An acceptor in a cubic valence band

The Luttinger parameters are γ₁ = 1, γ₂ = 0.1 and γ₃ = 0.3. With spin-3/2 matrices J, in effective atomic units, H = 0.625p² − 0.1Σ_a p_a²J_a² − 0.3Σ_(a<b) p_ap_b(J_aJ_b + J_bJ_a) − 1/r. Enclose E, the lowest level with F_z = L_z + J_z ≡ 3/2 mod 4 and even parity, in the 3D continuum.

Bounds, including intermediate ones, are rounded outwards (lower ones down, upper ones up). Gaps and percentages come from the printed numbers.

The bands' inverse masses are 0.8 and 1.2 along [001], and 0.4 and 1.6 along [111]. The kinetic energy is ½p·Gp for a 12×12 matrix G, whose symmetric choice has eigenvalues 0.05756 (×4), 1.042 (×4), 1.7 (×2) and 2.1 (×2). The momenta commute, so −0.27iε_abc J_c + 0.27iε_abc J_c³ can be added to G_ab for free, which makes them 0.3920 (×4), 0.4043 (×4), 1.59875 (×2) and 2.80875 (×2).

The kinetic energy is at least 0.1955p², and the sector's lowest Coulomb level has n = 1, so E ≥ −1/(2·0.391·1²) ≥ −1.2788. From above, the trial function e^(−λr) with nℓ, m, spin = 1s, 0, 3/2 has ⟨H⟩ = 0.5λ² − λ, and λ = 1 gives E ≤ −0.5.

To prove E ≥ ε, show that H − ε has no negative eigenvalue. For a share t of the kinetic energy, write H − ε = [t(p² + λ²)/2 − 1/r] + W. The bracket is diagonal in the Sturmians, which are Coulomb functions with the common exponent λ and ⟨1/r⟩ = 1. Its entries are tλn − 1, with n = radial nodes + ℓ + 1, so only the first few are negative. W is a sum of squares ‖Xψ‖². Projecting each Xψ on a few Sturmians can only lower it, and leaves a finite matrix (Bazley–Fox).

Take t = 0.39, λ = 1.95 and ε = −0.7415, so that W = ½p·(G − 0.39)p + 0.0000125. Drop the last term, which is positive. Let c₁ to c₈ be ψ's coefficients on (nℓ, m, spin) = (1s, 0, 3/2), (2s, 0, 3/2), (3s, 0, 3/2), (3d, 2, −1/2), (3d, 1, 1/2), (3d, 0, 3/2), (3d, −1, −3/2), (3d, −2, −1/2). The bracket is nonnegative on all others, and on these it gives
  −0.2395c₁² + 0.521c₂² + 1.2815c₃² + 1.2815c₄² + 1.2815c₅² + 1.2815c₆² + 1.2815c₇² + 1.2815c₈².
Projected on n ≤ 2, the term in p·(G − t)p adds
  0.4461(c₁ − (√3/3)c₃ + (80√3/183)c₄ − (40√3/61)c₅ + (20√6/183)c₆ − (40√3/183)c₈)²
  + 0.1428(c₄ − 0.07891c₅ + 1.298c₆ + 0.8955c₈)²
  + 0.1166(c₅ + 1.267c₆ − 1.449c₇ − 1.559c₈)²
  + 0.03761(c₆ − 0.7410c₇ − 0.7566c₈)²
  + 0.03388(c₇ + 1.514c₈)²
  + 0.03509(c₈)².
The sum has the diagonal 0.207, 0.521, 1.43, 1.68, 1.97, 1.78, 1.58, 1.88. Eliminating c₈ down to c₁ gives the pivots 1.88, 1.52, 1.74, 1.96, 1.56, 1.37, 0.521, 0.0071. With no negative pivots, E ≥ −0.7415.

Now every square is projected on n ≤ N + 1 and ℓ ≤ max ℓ + 1. The upper bound is Rayleigh–Ritz's on n ≤ N, with its own λ, and both are checked in interval arithmetic.
N | max ℓ | functions | λ | t | lower | upper | gap/binding | seconds, given λ
1 | 0 | 1 | 2 | 0.37 | −0.75 | −0.50 | 0.39 | 0.05
2 | 1 | 2 | 1.9 | 0.39 | −0.721 | −0.50 | 0.34 | 0.05
3 | 2 | 8 | 1.9 | 0.36 | −0.667 | −0.626 | 0.064 | 0.05
5 | 4 | 29 | 1.9 | 0.35 | −0.6501 | −0.6380 | 0.019 | 0.06
7 | 5 | 59 | 1.9 | 0.35 | −0.6451 | −0.6399 | 0.0081 | 0.08
10 | 6 | 156 | 1.9 | 0.35 | −0.6426 | −0.64080 | 0.0028 | 0.1
14 | 7 | 268 | 1.9 | 0.35 | −0.64163 | −0.64093 | 0.0011 | 0.3
20 | 8 | 640 | 5 | 0.051 | −0.64114 | −0.64098 | 2.5e-4 | 1
The binding energy obeys 0.64098 ≤ −E ≤ 0.64114, and relative gaps use its lower end. The earlier lower bounds fall short of the best upper one by 99.5% (G's least eigenvalue) and 16% (the worked projection).

Keeping only the lowest angular momenta, at N = 14 and the same λ, with t searched afresh:
max ℓ | its weight in ψ at N = 20 (uncertified) | lower | upper
0 | 0.8908 | −0.688 | −0.49
2 | 0.1065 | −0.6443 | −0.6352
4 | 0.0025 | −0.64177 | −0.64040

The best Ritz function's moments (uncertified), with the first trial's in brackets, are ⟨1/r⟩ ≈ 1.28 (1.00), ⟨r⟩ ≈ 1.22 (1.50), ⟨p²⟩ ≈ 2.05 (1.00), ⟨J_z⟩ ≈ 1.36 (1.50) and ⟨J_z²⟩ ≈ 2.04 (2.25).

Other levels, bounded the same way:
sector | level | lower | upper | level − E ≥ | ≤
F_z ≡ 1/2 mod 4, even | 1 | −0.64133 | −0.64095 | −0.00035 | 0.00019
F_z ≡ 3/2 mod 4, odd | 1 | −0.23007 | −0.23004 | 0.41091 | 0.41110
F_z ≡ 1/2 mod 4, odd | 1 | −0.23007 | −0.23004 | 0.41091 | 0.41110

Varying a factor on γ₂ and γ₃:
factor | binding at least | at most
0.3 | 0.50960 | 0.50979
0.6 | 0.54134 | 0.54156
0.9 | 0.60686 | 0.60717
1 | 0.64098 | 0.64114